Mean-field theory and entanglement in the XY model in a field on a star with three arms

Each site has a spin ½ with Pauli matrices X, Y, Z, and a string is a product of these. Is the lowest energy of a product of single-site states also a lower bound on the lowest eigenvalue E₀?
  (a) H = −3X₁X₂ − 3X₁X₃ − 3X₁X₄ − Y₁Y₂ − Y₁Y₃ − Y₁Y₄ − 5Z₁ − 5Z₂ − 5Z₃ − 5Z₄
  (b) H = 2X₁X₂ + 2X₁X₃ + 2X₁X₄ + 4Y₁Y₂ + 4Y₁Y₃ + 4Y₁Y₄ − 2Z₁ − 3Z₂ − 3Z₃ − 3Z₄

Bounds are rounded outwards (lower ones down, upper ones up). Percentages come from the rounded numbers as printed.

(a) Such a product, with Bloch vectors (xᵢ, yᵢ, zᵢ), has the energy E = −3x₁x₂ − 3x₁x₃ − 3x₁x₄ − y₁y₂ − y₁y₃ − y₁y₄ − 5z₁ − 5z₂ − 5z₃ − 5z₄. Each vector has length at most 1, so with one Lagrange multiplier for each site,
  L = 6(x₁² + y₁² + z₁²) + 6(x₂² + y₂² + z₂²) + 6(x₃² + y₃² + z₃²) + 6(x₄² + y₄² + z₄²) ≤ 24,
and completing the squares gives
  2E + L + 50/3 = (3/2)(−x₁ + 2x₂)² + (3/2)(−x₁ + 2x₃)² + 3(x₁ − x₄)² + 3x₄² + (1/6)(−y₁ + 6y₂)² + (1/6)(−y₁ + 6y₃)² + (1/6)(−y₁ + 6y₄)² + (11/2)y₁² + (1/6)(6z₁ − 5)² + (1/6)(6z₂ − 5)² + (1/6)(6z₃ − 5)² + (1/6)(6z₄ − 5)².
So every product of single-site states, and every mixture of them, has E ≥ −(24 + 50/3)/2 = −61/3 ≥ −20.3334.

Now allow entanglement, and start from the state with Z₁ = Z₂ = Z₃ = Z₄ = 1. With c = cos θ and s = sin θ, U = exp(iθG/2) has U†PU = cP + i·sPG if P anticommutes with G. Apply U in turn for
  G = Y₁X₄, c₁ = 40/41, s₁ = −9/41
  G = X₁Y₃, c₂ = 40/41, s₂ = −9/41
  G = X₁Y₂, c₃ = 40/41, s₃ = −9/41
Only products of the fixed strings have nonzero means in the starting state, so ⟨X₁X₂⟩ = −s₃ = 9/41, ⟨X₁X₃⟩ = −s₂ = 9/41, ⟨X₁X₄⟩ = −s₁ = 9/41, ⟨Y₁Y₂⟩ = c₁c₂s₃ = −14400/68921, ⟨Y₁Y₃⟩ = c₁s₂c₃ = −14400/68921, ⟨Y₁Y₄⟩ = s₁c₂c₃ = −14400/68921, ⟨Z₁⟩ = c₁c₂c₃ = 64000/68921, ⟨Z₂⟩ = c₃ = 40/41, ⟨Z₃⟩ = c₂ = 40/41, ⟨Z₄⟩ = c₁ = 40/41. This gives ⟨H⟩ = −3·(9/41) − 3·(9/41) − 3·(9/41) + 14400/68921 + 14400/68921 + 14400/68921 − 5·(64000/68921) − 5·(40/41) − 5·(40/41) − 5·(40/41) ≤ −20.6259. That is 1.4% deeper than the bound on products. So mean-field theory gives no lower bound, and every ground state is entangled.

On any set of mutually anticommuting strings P, Σ⟨P⟩² ≤ 1, because the operator Σ⟨P⟩P has the mean Σ⟨P⟩² and squares to that same number. These inequalities can be added with weights. The weighted sets
  7 × {X₁X₂, Z₂}
  3 × {X₁X₃, Y₁Y₂, Z₁}
  7 × {X₁X₃, Z₃}
  3 × {X₁X₄, Y₁Y₃, Z₁}
  6 × {X₁X₄, Z₄}
  2 × {X₁X₂, Y₁Y₄, Z₁}
  1 × {Y₁Y₄, Z₄}
add up to 9⟨X₁X₂⟩² + 10⟨X₁X₃⟩² + 9⟨X₁X₄⟩² + 3⟨Y₁Y₂⟩² + 3⟨Y₁Y₃⟩² + 3⟨Y₁Y₄⟩² + 8⟨Z₁⟩² + 7⟨Z₂⟩² + 7⟨Z₃⟩² + 7⟨Z₄⟩² ≤ 29. By Cauchy–Schwarz, with each squared coupling divided by its coefficient in that sum,
  ⟨H⟩² ≤ 29·(9/9 + 9/10 + 9/9 + 1/3 + 1/3 + 1/3 + 25/8 + 25/7 + 25/7 + 25/7) = 144043/280,
so all states have ⟨H⟩ ≥ −22.6813.

Hence −22.6813 ≤ E₀ ≤ −20.6259, a gap of 10% of the trial energy's depth below the spectrum's mean (at 0). Numerically (uncertified) E₀ ≈ −20.6840, so the lower bound has 97% of the slack.

(b) Here E = 2x₁x₂ + 2x₁x₃ + 2x₁x₄ + 4y₁y₂ + 4y₁y₃ + 4y₁y₄ − 2z₁ − 3z₂ − 3z₃ − 3z₄. With
  L = 10(x₁² + y₁² + z₁²) + 5(x₂² + y₂² + z₂²) + 5(x₃² + y₃² + z₃²) + 5(x₄² + y₄² + z₄²) ≤ 25,
we have
  2E + L + 29/5 = (1/5)(2x₁ + 5x₂)² + (1/5)(2x₁ + 5x₃)² + (1/5)(2x₁ + 5x₄)² + (38/5)x₁² + (1/5)(4y₁ + 5y₂)² + (1/5)(4y₁ + 5y₃)² + (1/5)(4y₁ + 5y₄)² + (2/5)y₁² + (2/5)(5z₁ − 1)² + (1/5)(5z₂ − 3)² + (1/5)(5z₃ − 3)² + (1/5)(5z₄ − 3)².
So every product of single-site states has E ≥ −(25 + 29/5)/2 = −77/5 = −15.4.

Now allow entanglement, and take these blocks side by side (unnormalized, with Z = 1 on ↑):
  −5i|↑↑↑⟩ − 4|↑↑↓⟩ − 4|↑↓↑⟩ + 2i|↑↓↓⟩ + 7|↓↑↑⟩ − 2i|↓↑↓⟩ − 2i|↓↓↑⟩ − |↓↓↓⟩ on sites 1, 2 and 4, with ⟨X₁⟩ = 0, ⟨Y₁⟩ = 106/119, ⟨Z₁⟩ = 3/119, ⟨Z₂⟩ = ⟨Z₄⟩ = 69/119, ⟨X₁X₂⟩ = ⟨X₁X₄⟩ = −36/119, ⟨Y₁Y₂⟩ = ⟨Y₁Y₄⟩ = −92/119
  2|↑⟩ − i|↓⟩ on site 3, with ⟨X₃⟩ = 0, ⟨Y₃⟩ = −4/5, ⟨Z₃⟩ = 3/5
A term's mean is the product of its parts' means in the blocks. This gives ⟨H⟩ = 2·(−36/119) + 2·(−36/119) + 4·(−92/119) + 4·(106/119)·(−4/5) + 4·(−92/119) − 2·(3/119) − 3·(69/119) − 3·(3/5) − 3·(69/119) = −9267/595 ≤ −15.5747. That is 1.1% deeper than the bound on products, so the ground state is entangled.

The weighted sets
  2 × {X₁X₂, Z₂}
  5 × {Y₁Y₂, Z₂}
  4 × {X₁X₃, Y₁Y₂, Z₁}
  1 × {X₁X₃, Z₃}
  6 × {Y₁Y₃, Z₃}
  1 × {X₁X₄, Y₁Y₂, Z₁}
  4 × {X₁X₄, Y₁Y₃, Z₁}
  3 × {X₁X₂, Y₁Y₄, Z₁}
  7 × {Y₁Y₄, Z₄}
add up to 5⟨X₁X₂⟩² + 5⟨X₁X₃⟩² + 5⟨X₁X₄⟩² + 10⟨Y₁Y₂⟩² + 10⟨Y₁Y₃⟩² + 10⟨Y₁Y₄⟩² + 12⟨Z₁⟩² + 7⟨Z₂⟩² + 7⟨Z₃⟩² + 7⟨Z₄⟩² ≤ 33. By Cauchy–Schwarz,
  ⟨H⟩² ≤ 33·(4/5 + 4/5 + 4/5 + 16/10 + 16/10 + 16/10 + 4/12 + 9/7 + 9/7 + 9/7) = 13156/35,
so all states have ⟨H⟩ ≥ −19.3878.

Hence −19.3878 ≤ E₀ ≤ −15.5747, a gap of 24% of the trial energy's depth below the spectrum's mean (at 0). Numerically E₀ ≈ −16.8676, so the lower bound has 66% of the slack.